The magnetization curve of a spin-(3/2, ½) Heisenberg strip with two sites, one hexagon and two heptagons per cell

Each cell n ∈ ℤ has spins aₙ and bₙ of lengths 3/2 and ½ (ħ = 1), and

H = H₀ − h Sᶻ_total, with H₀ = Σₙ [1.5 (aₙ·bₙ₊₁ + bₙ·aₙ₊₂) + aₙ·aₙ₊₂].

Bound M, the ground state's Sᶻ per cell, for h ≥ 0.

Bounds on energies, M and h are rounded outwards (lower ones down, upper ones up). Widths come from the printed bounds.

Let e(h) be the ground-state energy per cell. At h = 6.75, the translates of

K = 1.5 a₁·b₂ + 1.5 b₁·a₃ + a₁·a₃ − 3.375 aᶻ₁ − 3.375 aᶻ₃ − 3.375 bᶻ₁ − 3.375 bᶻ₂

add up to H. The cluster also holds a₂, which this operator leaves free but the sectors count. The lowest sectors of K begin at −10.2143 for total Sᶻ = ½ (46 states), −10.2143 for 3/2 (38), −10.2143 for 5/2 (25) and −10.2143 for 7/2 (13). So e(6.75) ≥ −10.215.

Below, L ≤ e comes in the same way from clusters of up to seven spins, with the best added operator that cancels between translates. These are separate certificates, which are not printed, and L(6.75) = −9.818 improves on the bound from K. A matrix-product state with ⟨H₀⟩ ≤ ε and magnetization m (both rounded safely) gives e ≤ U = ε − hm, rounded up. Reversing all spins shows that M ≥ 0 for h > 0. A ground state at h is a trial state at h′, so (h′ − h)M ≤ U(h) − L(h′), and the best h′ on each side gives the last column. A cluster certificate proves M = 2 for h > 8.565.

h | ε | m | U | L | proved M
0 | −4.8224 | 0 | −4.8224 | −5.986 | within ±0.56
0.75 | −4.792 | 0.0808 | −4.8526 | −6.007 | 0 to 0.68
1.5 | −4.6972 | 0.1648 | −4.9444 | −6.063 | 0 to 0.82
2.25 | −4.2211 | 0.4167 | −5.1586 | −6.183 | 0 to 0.97
3 | −3.6867 | 0.6227 | −5.5548 | −6.491 | 0 to 1.11
3.75 | −3.1179 | 0.7911 | −6.0845 | −6.897 | 0.02 to 1.25
4.5 | −2.4107 | 0.9625 | −6.7419 | −7.402 | 0.24 to 1.37
5.25 | −1.5629 | 1.1364 | −7.529 | −8.064 | 0.46 to 1.50
6 | −0.5692 | 1.3131 | −8.4478 | −8.879 | 0.69 to 1.63
6.75 | 0.6062 | 1.5 | −9.5188 | −9.818 | 0.96 to 1.72
7.5 | 1.801 | 1.6666 | −10.6985 | −10.888 | 1.21 to 1.87
8.25 | 3.5191 | 1.8836 | −12.0206 | −12.098 | 1.51 to 1.98
9 | 4.5 | 2 | −13.5 | −13.5 | 2

The trial magnetization rises at every step of this grid until it saturates.

At h = 4.5, the rows 2.25 and 6.75 give (−6.183 + 6.7419)/2.25 ≤ M ≤ (−6.7419 + 9.818)/2.25. That interval depends on the cluster (a run of sites in the order a₁, b₁, a₂, …) as follows. The row a₁…a₃ beats the −10.215 of K on the same cluster, because K has only simple weights and no other added operator.

best of up to three clusters of each length, by the sum of both L | L(2.25) | L(6.75) | M(4.5) | width, as a part of saturation | time
a₁…a₃ | −6.325 | −9.85 | 0.18 to 1.39 | 61% | 0.3 s
a₁…b₃ | −6.232 | −9.827 | 0.22 to 1.38 | 58% | 0.8 s
first table (up to 7 spins) | −6.183 | −9.818 | 0.24 to 1.37 | 57% | 7 s

The rounded table can't prove an exactly flat plateau, but it limits how wide one can be. A state of magnetization M has ⟨H₀⟩ ≥ L + hM for every row of the first table. To be a ground state it must lie at or below every trial energy, which is possible only between the fields listed here for chosen values of M.

M | ⟨H₀⟩ ≥ | lowest h | highest h
0 | −5.986 | 0 | (−3.1179 + 5.986)/0.7911 ≤ 3.63
1 | −2.814 | (−2.814 + 4.2211)/(1 − 0.4167) ≥ 2.41 | (0.6062 + 2.814)/(1.5 − 1) ≤ 6.85